Choosing moments to bound the energy of a seven-site cluster with 17 bonds in the Hubbard model

The seven sites have one orbital each, and the 17 bonds are 1–2–…–7, 1–3, 1–5, 1–6, 2–5, 2–6, 3–5, 3–6, 3–7, 4–6, 4–7 and 5–7. The Hamiltonian is H = −t Σ hᵢⱼ + U Σ nᵢ↑nᵢ↓, where hᵢⱼ = Σσ (c†ᵢσ cⱼσ + h.c.) hops along a bond. Here t = −1 and U = 4, so energies are in units of |t|.

E₀ is the lowest energy of this finite lattice model with eight electrons. Which of 10 families of constraints raise a lower bound on it most?

Bounds are rounded outwards (lower ones down, upper ones up, after a tiny safety margin that can shift even round values), and in the table of candidates, shares between 1.5% and 2% are rounded down. Unless stated otherwise, gaps and percentages come from the printed numbers.

The one-electron levels are −2, −1 (four times), 1 and 5, so eight free electrons leave an open shell, with six in the four orbitals at −1, at a total of −10.00. With the interaction, the best determinant found, with Sᶻ = 1, gives E₀ ≤ −2.2124, and a Lanczos vector of spin 1 over 1225 determinants gives E₀ ≤ −2.9873. Their difference, 0.7749, serves as the correlation energy.

A ground state makes the matrix ⟨A†B⟩ positive semidefinite for A, B in any list of operators, and has ⟨A†(Σnᵢ − 8)⟩ = 0, so the least ⟨H⟩ under these conditions is a lower bound. The first list has 1, cᵢσ, nᵢ, nᵢ↑nᵢ↓, cᵢ↑cᵢ↓, the spins Sᵢ and their adjoints. Averaging over spin rotations and the 48 permutations of the sites that preserve H leaves 29 unknown moments, and the bound is −6.0001. No state has the optimal moments found. They make site 1 empty, single and double with probabilities p₀ = 0.000, p₁ = 0.866 and p₂ = 0.134, for which Cauchy–Schwarz limits √(⟨h₁₂⟩² + ⟨h₁₃⟩² + ⟨h₁₅⟩² + ⟨h₁₆⟩²) to √(8p₁)(√p₀ + √p₂) = 0.96, yet they have √(1.124² + 0.571² + 0.571² + 0.571²) = 1.50.

At site 1 the equations of motion are
  [c₁↑, H] = c₂↑ + c₃↑ + c₅↑ + c₆↑ + 4n₁↓c₁↑,
  [n₁↓c₁↑, H] = 4n₁↓c₁↑ + (n₁↓c₂↑ − S⁻₁c₂↓ + c†₂↓c₁↑c₁↓) + (n₁↓c₃↑ − S⁻₁c₃↓ + c†₃↓c₁↑c₁↓) + (n₁↓c₅↑ − S⁻₁c₅↓ + c†₅↓c₁↑c₁↓) + (n₁↓c₆↑ − S⁻₁c₆↓ + c†₆↓c₁↑c₁↓).
They suggest some of these 10 candidates, each taken together with adjoints, spin-rotated images and i ↔ j:
- Hubbard operators: nᵢ↓cᵢ↑ on the 7 sites
- bond hops: c†ᵢσ cⱼσ′ on the 17 bonds
- spin-dressed electrons: Sᶻᵢcⱼ↑ + S⁻ᵢcⱼ↓ on the 17 bonds
- pair-dressed holes: c†ⱼ↓cᵢ↑cᵢ↓ on the 17 bonds
- assisted hops: Σσ (nᵢ,−σ − ½)c†ᵢσ cⱼσ on the 17 bonds
- distant charge dressings: nᵢcₖ↑ on the 4 pairs i, k two bonds apart
- distant pair dressings: c†ₖ↓cᵢ↑cᵢ↓ on the 4 pairs i, k two bonds apart
- two-site density matrices: ρ ⪰ 0 on the 17 bonds
- three-site density matrices: ρ ⪰ 0 on the 31 connected triples
- stationarity conditions: ⟨[H, A†B]⟩ = 0, true of any eigenstate, for A and B of the form cᵢ↑ or nᵢ↓cᵢ↑

Each round tries every candidate left. The table gives the share of the remaining gap that it closes, and the best is kept. A row ends when its family is kept. We stop after six rounds. Figures for sets whose bounds aren't printed use unrounded values.

candidate | round 1 | round 2 | round 3 | round 4 | round 5 | round 6
Hubbard operators | 58% | 45%
bond hops | 66%
spin-dressed electrons | 0% | 16% | 67%
pair-dressed holes | 20% | 4% | 3% | 23% | 19% | 21%
assisted hops | 22% | 44% | 49% | 26% | 32%
distant charge dressings | 0% | 0% | 5% | 2% | 6% | 1.8%
distant pair dressings | 1.7% | 0% | 1% | 4% | 1.5% | 1%
two-site density matrices | 15% | 7% | 11% | 1.5% | 0% | 0%
three-site density matrices | 32% | 19% | 28% | 33%
stationarity conditions | 0% | 0.1% | 8% | 2% | 1% | 5%

round | added | moments | largest block | seconds for the kept set | E₀ ≥ | gap/correlation energy
1 | bond hops | 73 | 14 | 0.08 | −3.9988 | 131%
2 | Hubbard operators | 78 | 14 | 0.08 | −3.5418 | 72%
3 | spin-dressed electrons | 109 | 14 | 0.1 | −3.1684 | 23%
4 | three-site density matrices | 212 | 14 | 0.2 | −3.1079 | 16%
5 | assisted hops | 257 | 30 | 0.4 | −3.0692 | 11%
6 | pair-dressed holes | 281 | 30 | 0.2 | −3.0516 | 8.3%

The spin-dressed electrons work together with the bond hops: they raise the bound by under 0.001 in round 1, but by 0.159 in round 2. Once the spin-dressed electrons are in, the gain from assisted hops falls from 0.273 to 0.047. Leaving one family out of the final set multiplies its gap by 1.52 (bond hops), 5.1 (Hubbard operators), 3.1 (spin-dressed electrons), 1.63 (three-site density matrices), 1.52 (assisted hops) and 1.27 (pair-dressed holes).

Here are some uncertified moments of the optima found, beside the symmetry-averaged trial state's. Some spin correlations are left out.

moment | round 1 | round 2 | round 6 | trial state
⟨n₁⟩ | 1.177 | 1.175 | 1.213 | 1.251
⟨n₃⟩ | 1.097 | 1.100 | 1.050 | 0.998
⟨n₁↑n₁↓⟩ | 0.218 | 0.235 | 0.274 | 0.312
⟨n₃↑n₃↓⟩ | 0.137 | 0.159 | 0.135 | 0.097
⟨h₁₂⟩ | −0.940 | −0.996 | −1.142 | −1.293
⟨h₁₃⟩ | −0.559 | −0.546 | −0.536 | −0.545
⟨h₃₅⟩ | −0.184 | −0.220 | −0.111 | −0.004
⟨S₁·S₂⟩ | – | – | −0.280 | −0.319
⟨S₁·S₃⟩ | – | – | −0.081 | −0.049
⟨S₃·S₅⟩ | – | – | 0.088 | 0.159

The mean occupations per one-electron orbital, each rounded on its own, are:

level | round 1 | round 2 | round 6 | trial state
−2.000 | 2.000 | 1.975 | 1.935 | 1.955
−1.000 | 1.418 | 1.442 | 1.444 | 1.449
1.000 | 0.275 | 0.196 | 0.210 | 0.170
5.000 | 0.052 | 0.063 | 0.079 | 0.080

With the multipliers checked in interval arithmetic, the families kept give −3.0516 ≤ E₀ ≤ −2.9873. For other values of U, here is the bracket with the first list and Hubbard operators, and the share of it that one more family closes.

U | −8 | −2 | 1 | 2 | 8 | 16
E₀ ≤ | −36.319 | −15.979 | −8.067 | −6.261 | 2.561 | 11.740
E₀ ≥ | −37.430 | −16.480 | −8.488 | −7.023 | 0.805 | 10.017
bond hops | 39% | 60% | 68% | 64% | 51% | 50%
spin-dressed electrons | 24% | 56% | 92% | 90% | 78% | 76%
pair-dressed holes | 18% | 28% | 18% | 14% | 7% | 7%
assisted hops | 50% | 56% | 20% | 17% | 19% | 28%
distant charge dressings | 2% | <0.1% | 1% | 0.3% | 1% | 1%
distant pair dressings | 5% | 2% | 1% | 1% | 1% | 1%
two-site density matrices | 45% | 60% | 35% | 31% | 28% | 34%
three-site density matrices | 66% | 64% | 57% | 52% | 46% | 51%
stationarity conditions | 1% | <0.1% | 0.2% | 0.3% | 0.3% | <0.1%